The minimal polynomial of three Pauli strings on two qubits

Each site has a spin ½ with Pauli matrices X, Y, Z, and a string is a product of these. Without writing a matrix, find the lowest eigenvalue E₀ of
  (a) H = −X₂ − Z₂ − X₁X₂
  (b) H = −X₂ − 2Z₂ + 2X₁X₂
  (c) H = X₂ − Z₂ + 2X₁X₂
  (d) H = −2X₂ − Z₂ + 2X₁X₂

(a) In H², only commuting pairs leave cross terms:
  2(−X₂)(−X₁X₂) = 2X₁
Multiplying on,
  H² = 3 + 2X₁
  H³ = −5X₂ − 3Z₂ − 5X₁X₂ − 2X₁Z₂
  H⁴ = 13 + 12X₁

Try H⁴ = a + bH + cH² + dH³. Four of the coefficients require
  X₁: 2c = 12
  X₁Z₂: −2d = 0
  constant: a + 3c = 13
  X₂: −b − 5d = 0
The only solution is a = −5, b = 0, c = 6, d = 0, and it fits every string. No lower degree works, so the eigenvalues are exactly the roots of x⁴ − 6x² + 5 = (x − 1)(x + 1)(x² − 5). The lowest root is −√5 ≈ −2.2361.

Dividing out that root leaves q(x) = x³ − √5 x² − x + √5, with q(E₀) = −8√5, and the projector on the lowest level is
  q(H)/q(E₀) = (1/4)[1 + (2√5/5)X₂ + (√5/5)Z₂ + (2√5/5)X₁X₂ + X₁ + (√5/5)X₁Z₂].
Its trace is 4·(1/4) = 1, the number of ground states, and each coefficient in the bracket is that string's mean over them. As a check, ⟨H⟩ = −2√5/5 − √5/5 − 2√5/5 = −√5.

(b) The cross terms are
  2(−X₂)(2X₁X₂) = −4X₁
Multiplying on,
  H² = 9 − 4X₁
  H³ = −17X₂ − 18Z₂ + 22X₁X₂ + 8X₁Z₂
  H⁴ = 97 − 72X₁

Try H⁴ = a + bH + cH² + dH³. Four of the coefficients require
  X₁: −4c = −72
  X₁Z₂: 8d = 0
  constant: a + 9c = 97
  X₂: −b − 17d = 0
The only solution is a = −65, b = 0, c = 18, d = 0, which fits every string and gives x⁴ − 18x² + 65 = (x² − 13)(x² − 5). The factor x² − 13 first vanishes at −√13 ≈ −3.61 and x² − 5 first vanishes at −√5 ≈ −2.24. The lowest root is −√13 ≈ −3.6056.

Now q(x) = x³ − √13 x² − 5x + 5√13, with q(E₀) = −16√13, and
  q(H)/q(E₀) = (1/4)[1 + (3√13/13)X₂ + (2√13/13)Z₂ − (3√13/13)X₁X₂ − X₁ − (2√13/13)X₁Z₂].
Its trace is 4·(1/4) = 1. As a check, ⟨H⟩ = −3√13/13 − 2·(2√13/13) + 2·(−3√13/13) = −√13.

(c) The cross terms are
  2(X₂)(2X₁X₂) = 4X₁
Multiplying on,
  H² = 6 + 4X₁
  H³ = 14X₂ − 6Z₂ + 16X₁X₂ − 4X₁Z₂
  H⁴ = 52 + 48X₁

Try H⁴ = a + bH + cH² + dH³. Four of the coefficients require
  X₁: 4c = 48
  X₁Z₂: −4d = 0
  constant: a + 6c = 52
  X₂: b + 14d = 0
The only solution is a = −20, b = 0, c = 12, d = 0, which fits every string and gives x⁴ − 12x² + 20 = (x² − 10)(x² − 2). The factor x² − 10 first vanishes at −√10 ≈ −3.16 and x² − 2 first vanishes at −√2 ≈ −1.41. The lowest root is −√10 ≈ −3.1623.

Now q(x) = x³ − √10 x² − 2x + 2√10, with q(E₀) = −16√10, and
  q(H)/q(E₀) = (1/4)[1 − (3√10/10)X₂ + (√10/10)Z₂ − (3√10/10)X₁X₂ + X₁ + (√10/10)X₁Z₂].
Its trace is 4·(1/4) = 1. As a check, ⟨H⟩ = −3√10/10 − √10/10 + 2·(−3√10/10) = −√10.

(d) The cross terms are
  2(−2X₂)(2X₁X₂) = −8X₁
Multiplying on,
  H² = 9 − 8X₁
  H³ = −34X₂ − 9Z₂ + 34X₁X₂ + 8X₁Z₂
  H⁴ = 145 − 144X₁

Try H⁴ = a + bH + cH² + dH³. Four of the coefficients require
  X₁: −8c = −144
  X₁Z₂: 8d = 0
  constant: a + 9c = 145
  X₂: −2b − 34d = 0
The only solution is a = −17, b = 0, c = 18, d = 0, which fits every string and gives x⁴ − 18x² + 17 = (x − 1)(x + 1)(x² − 17). The lowest root is −√17 ≈ −4.1231.

Now q(x) = x³ − √17 x² − x + √17, with q(E₀) = −32√17, and
  q(H)/q(E₀) = (1/4)[1 + (4√17/17)X₂ + (√17/17)Z₂ − (4√17/17)X₁X₂ − X₁ − (√17/17)X₁Z₂].
Its trace is 4·(1/4) = 1. As a check, ⟨H⟩ = −2·(4√17/17) − √17/17 + 2·(−4√17/17) = −√17.